Replacing the long-range repulsion in an 11-dot piece of the triangular lattice by a short-range lower bound

The dots, with one orbital each, lie on a triangular grid:

   1
 2   3   4   5   6
       7   8   9  10
        11

The 18 nearest-neighbour bonds are 1–2–3–4–5–6, 7–8–9–10, 1–3, 3–7, 4–7, 4–8, 5–8, 5–9, 6–9, 6–10, 7–11 and 8–11. The Hamiltonian is H = −t Σ hᵢⱼ + U Σ nᵢ↑nᵢ↓ + Σ Vᵢⱼnᵢnⱼ, where hᵢⱼ = Σσ (c†ᵢσ cⱼσ + h.c.) hops along a bond. Here t = 1 and U = 6, so energies are in units of t. The last sum has each pair of dots once. At r spacings apart, Vᵢⱼ is 2/r rounded to 0.01.

E₀ is the lowest energy of this finite extended Hubbard model with three electrons. How much of the repulsion can a short-range model keep, while staying below it as an operator?

Bounds are rounded outwards (lower ones down, upper ones up), and the uniform repulsion W is rounded down. Errors come from the printed numbers.

Up to one-body terms the repulsion is ½Σᵢⱼ Vᵢⱼnᵢnⱼ, with Vᵢᵢ = U. Some of its rows are:
dot 1: 6.00, 2.00, 2.00, 1.15, 0.76, 0.55, 1.00, 0.76, 0.58, 0.46, 0.67
dot 2: 2.00, 6.00, 2.00, 1.00, 0.67, 0.50, 1.15, 0.76, 0.55, 0.44, 0.76
dot 3: 2.00, 2.00, 6.00, 2.00, 1.00, 0.67, 2.00, 1.15, 0.76, 0.55, 1.00
dot 4: 1.15, 1.00, 2.00, 6.00, 2.00, 1.00, 2.00, 2.00, 1.15, 0.76, 1.15
dot 5: 0.76, 0.67, 1.00, 2.00, 6.00, 2.00, 1.15, 2.00, 2.00, 1.15, 1.00
dot 6: 0.55, 0.50, 0.67, 1.00, 2.00, 6.00, 0.76, 1.15, 2.00, 2.00, 0.76

Put xᵢ = nᵢ − ρᵢ, with ρ = (0.3, 0.3, 0.33, 0.24, 0.28, 0.29, 0.25, 0.34, 0.33, 0.21, 0.13) rounded from the density of H's numerical ground state, so that Σxᵢ = 0; all eigenvalues below are on such neutral vectors. If V − W is positive semidefinite on them, dropping ½x·(V − W)x can only lower the energy. This is Onsager's argument, and it leaves the repulsion W and a one-body potential. The simpler model's ground state, tried in the full H, also gives an upper bound. A uniform on-site W can be as large as V's least eigenvalue, 3.244, whose charge pattern is (0.08, 0.12, −0.45, 0.48, −0.27, 0.06, 0.15, −0.45, 0.43, −0.22, 0.08). With W = 3.24, the dropped term's mean in H's numerical ground state is spread over V's eigenvectors as follows.

eigenvalue v | ⟨x²⟩ along it | ½(v − 3.24)⟨x²⟩
3.244 | 0.2894 | 0.001
3.352 | 0.2764 | 0.015
3.506 | 0.2546 | 0.034
3.754 | 0.2581 | 0.066
4.007 | 0.2874 | 0.110
4.141 | 0.2627 | 0.118
4.594 | 0.2498 | 0.169
5.424 | 0.1858 | 0.203
6.842 | 0.1246 | 0.224
8.863 | 0.0718 | 0.202

A small semidefinite program then chooses, for each of three ranges, a W that is positive semidefinite on neutral vectors and makes that mean nearly least, and V − W ⪰ 0 is checked exactly after rounding. The longest-ranged W is not shown. The table has each entry where some W isn't 0.

dot or pair | V | W on-site | W up to one bond
1 | 6.00 | 3.89 | 5.05
2 | 6.00 | 3.95 | 4.96
3 | 6.00 | 3.24 | 4.45
4 | 6.00 | 2.93 | 4.21
5 | 6.00 | 3.16 | 4.48
6 | 6.00 | 3.67 | 4.81
7 | 6.00 | 3.25 | 4.30
8 | 6.00 | 3.17 | 4.42
9 | 6.00 | 3.36 | 4.39
10 | 6.00 | 3.40 | 4.89
11 | 6.00 | 3.99 | 4.80
1–2 | 2.00 | 0 | 1.15
1–3 | 2.00 | 0 | 0.89
2–3 | 2.00 | 0 | 0.81
3–4 | 2.00 | 0 | 0.53
3–7 | 2.00 | 0 | 0.46
4–5 | 2.00 | 0 | 0.67
4–7 | 2.00 | 0 | 0.49
4–8 | 2.00 | 0 | 0.53
5–6 | 2.00 | 0 | 0.74
5–8 | 2.00 | 0 | 0.53
5–9 | 2.00 | 0 | 0.57
6–9 | 2.00 | 0 | 0.73
6–10 | 2.00 | 0 | 0.95
7–8 | 2.00 | 0 | 0.62
7–11 | 2.00 | 0 | 0.79
8–9 | 2.00 | 0 | 0.59
8–11 | 2.00 | 0 | 0.84
9–10 | 2.00 | 0 | 0.76

Each interacting model's energy is certified by Cholesky factorization in every spin sector, in about 0.04 s. The best determinant found gives −5.542, which is 0.245 above the last row's upper bound. Errors are measured from that bound, as shares of this correlation energy.

W | largest eigenvalue of V − W | dropped term's mean in H's state | Σ⟨nᵢ↑nᵢ↓⟩ in the simpler model | E₀ ≥ | E₀ ≤ | lower bound's error
none (Hartree) | 8.86 | 4.805 | 0.19 | −10.992 | −5.094 | 2124%
uniform on-site | 5.62 | 1.142 | 0.09 | −7.025 | −5.658 | 505%
on-site | 5.34 | 0.929 | 0.09 | −6.821 | −5.649 | 422%
up to one bond | 2.29 | 0.246 | 0.06 | −6.041 | −5.778 | 104%
up to two bonds | 0.26 | 0.053 | 0.06 | −5.841 | −5.786 | 22%
all of V | 0.00 | 0.000 | 0.06 | −5.788 | −5.787 | –

Cutting V off in the fluctuations x, while keeping the one-body potential, isn't safe. Taking U alone or U and the bonds' Vᵢⱼ as W leaves least eigenvalues of −2.76 and −3.07 in V − W, and gives energies of about −3.864 and −5.571, both above E₀.